Ground-state bootstrap of an anharmonic well in a magnetic field

A spinless particle of unit mass and charge moves in ℝ³, with ħ = 1, in a uniform field B = 1 along z. H = ½(p − A)² + V, with A = ½B(−y, x, 0) and
  V = 2(x² + y² + z²) + (x² + y² + z²)² − 3(x²y² + x²z² + y²z²).
Bound the ground energy E₀ on both sides.

Bounds, including those on V and trial energies, are rounded outwards (lower ones down, upper ones up). Widths and growth factors come from the printed numbers, and keep two significant digits.

Expanded,
  H = 0.5p_x² + 0.5p_y² + 0.5p_z² − 0.5xp_y + 0.5yp_x + x⁴ − x²y² − x²z² + y⁴ − y²z² + z⁴ + 2.125x² + 2.125y² + 2z².
Means are averaged over the symmetries z → −z; (x, y) → (−x, −y); y → −y with complex conjugation; (x, y) → (y, −x). The equations of motion are
  i[H, x] = p_x + 0.5y
  i[H, y] = p_y − 0.5x
  i[H, z] = p_z
  i[H, p_x] = 0.5p_y − 4x³ + 2xy² + 2xz² − 4.25x
  i[H, p_y] = −0.5p_x + 2x²y − 4y³ + 2yz² − 4.25y
  i[H, p_z] = 2x²z + 2y²z − 4z³ − 4z
and stationarity gives
  O = xp_x: ⟨p_x²⟩ + 0.5⟨xp_y⟩ + 0.5⟨yp_x⟩ − 4⟨x⁴⟩ + 2⟨x²y²⟩ + 2⟨x²z²⟩ − 4.25⟨x²⟩ = 0
  O = yp_y: ⟨p_y²⟩ − 0.5⟨xp_y⟩ − 0.5⟨yp_x⟩ + 2⟨x²y²⟩ − 4⟨y⁴⟩ + 2⟨y²z²⟩ − 4.25⟨y²⟩ = 0
  O = zp_z: ⟨p_z²⟩ + 2⟨x²z²⟩ + 2⟨y²z²⟩ − 4⟨z⁴⟩ − 4⟨z²⟩ = 0
No operator lowers the ground energy, so ⟨O†[H, O]⟩ ≥ 0:
  O = x − iy: −⟨xp_y⟩ + ⟨yp_x⟩ + 0.5⟨x²⟩ + 0.5⟨y²⟩ + 1 ≥ 0
  O = p_x + ip_y: −0.5⟨p_x²⟩ − 0.5⟨p_y²⟩ + 4⟨x³p_y⟩ + 2⟨x²yp_x⟩ − 2⟨xy²p_y⟩ − 2⟨xz²p_y⟩ − 4⟨y³p_x⟩ + 2⟨yz²p_x⟩ + 4.25⟨xp_y⟩ − 4.25⟨yp_x⟩ + 5⟨x²⟩ + 5⟨y²⟩ − 2⟨z²⟩ + 4.25 ≥ 0
  O = p_x − ip_y: 0.5⟨p_x²⟩ + 0.5⟨p_y²⟩ − 4⟨x³p_y⟩ − 2⟨x²yp_x⟩ + 2⟨xy²p_y⟩ + 2⟨xz²p_y⟩ + 4⟨y³p_x⟩ − 2⟨yz²p_x⟩ − 4.25⟨xp_y⟩ + 4.25⟨yp_x⟩ + 5⟨x²⟩ + 5⟨y²⟩ − 2⟨z²⟩ + 4.25 ≥ 0
  O = p_x − ix: −⟨p_x²⟩ + 0.5⟨xp_y⟩ − 0.5⟨yp_x⟩ − 4⟨x⁴⟩ + 2⟨x²y²⟩ + 2⟨x²z²⟩ + 1.75⟨x²⟩ − ⟨y²⟩ − ⟨z²⟩ + 2.625 ≥ 0
  O = p_z − iz: −⟨p_z²⟩ + 2⟨x²z²⟩ + 2⟨y²z²⟩ − 4⟨z⁴⟩ − ⟨x²⟩ − ⟨y²⟩ + 2⟨z²⟩ + 2.5 ≥ 0
Products of x and p are Weyl-ordered.

The lowest Landau level and V ≥ −0.001, which a sum of squares proves, give E₀ ≥ 0.499. With mixed moments, H equals 3.04 + Σ v†Gv, where the positive pivots of G's Gaussian elimination show that it is a sum of squares:
  v = (y² − z², x² − z², 1), G = [1, −0.5, 0.00316; −0.5, 1, 0.00316; 0.00316, 0.00316, 0.015], pivots ≈ 1.0, 0.75, 0.015
    v†Gv = x⁴ − x²y² − x²z² + y⁴ − y²z² + z⁴ + 0.00632x² + 0.00632y² − 0.01264z² + 0.015
  v = (p_y, ip_x, iy, x), G = [0.5, −0.1214, −1.027, −0.25; −0.1214, 0.5, 0.25, 1.027; −1.027, 0.25, 2.11868, 0.5146; −0.25, 1.027, 0.5146, 2.11868], pivots ≈ 0.50, 0.47, 0.0092, 0.0092
    v†Gv = 0.5p_x² + 0.5p_y² − 0.5xp_y + 0.5yp_x + 2.11868x² + 2.11868y² − 2.054
  v = (ip_z, z), G = [0.5, 1.001; 1.001, 2.01264], pivots ≈ 0.50, 0.0086
    v†Gv = 0.5p_z² + 2.01264z² − 1.001
So E₀ ≥ 3.04.

By themselves, squares O†O with O above weight 2 add nothing, since their leading terms can't cancel. They count in the rows that impose both ⟨O†O⟩ ≥ 0 and ⟨O†[H, O]⟩ ≥ 0. The weights are 1 for x, y and z and 2 for each momentum. The table has the least and greatest ⟨H⟩ that the constraints allow, for all O up to a weight, from exactly checked semidefinite duals. The width between them is relative to E₀ − min V ≈ 3.35.

constraints | free moments | lower | upper | width | seconds
squares only | 9 | 3.06 | none | — | 0.09
both, weight 2 | 9 | 3.06 | 3.89 | 0.25 | 0.2
both, weight 3 | 22 | 3.3466 | 3.369 | 0.0067 | 0.4
both, weight 4 | 44 | 3.348871 | 3.34903 | 4.7×10⁻⁵ | 1
both, weight 5 | 83 | 3.34888116 | 3.34888135 | 5.7×10⁻⁸ | 9

A trial state with 24 oscillator states a mode gives E₀ ≤ 3.34888119. With constraints left out at weight 3, each bound's distance from the opposite end of the best interval, [3.34888116, 3.34888119], grows by the factor in brackets:

restriction | lower | upper
momenta appear in no product | 3.3428 (×2.7) | 3.88 (×26)
no O above weight 2 mixes variables | 3.06 (×130) | 3.89 (×27)
⟨O†[H, O]⟩ ≥ 0 only to weight 2, stationarity kept | 3.06 (×130) | 3.89 (×27)
⟨O†O⟩ only to weight 2 | 3.06 (×130) | 3.89 (×27)

With ⟨H⟩ at most the trial state's energy, the constraints bound other means, beside uncertified values.

mean of | certified at weight 3 | an optimum with squares only
L = xp_y − yp_x | [−0.0005, 0.0032] | 0 within 10⁻⁴
x² + y² | [0.4168, 0.4209] | 0.49
(x² + y²)² | [0.337, 0.381] | not fixed

The trial states (x + iy)ᵐ exp(−(x² + y²)/4v − z²/0.84) have energies
  m = 0: 0.25/v + 240983/210000 + 3.83v + 5v² ≤ 3.363 at v = 0.21
  m = 1: 0.5/v + 135983/210000 + 7.66v + 15v² ≤ 5.277 at v = 0.19
At B = 0, weight 3 and a trial state put the ground energy in [3.2939, 3.2963], so the diamagnetic shift is in [0.05258, 0.05499]. In other fields, at weight 3:

B | E₀ | ⟨xp_y − yp_x⟩
0.5 | [3.307, 3.330] | [−0.005, 0.008]
1.5 | [3.411, 3.434] | [−0.003, 0.012]
2 | [3.499, 3.521] | [−0.002, 0.014]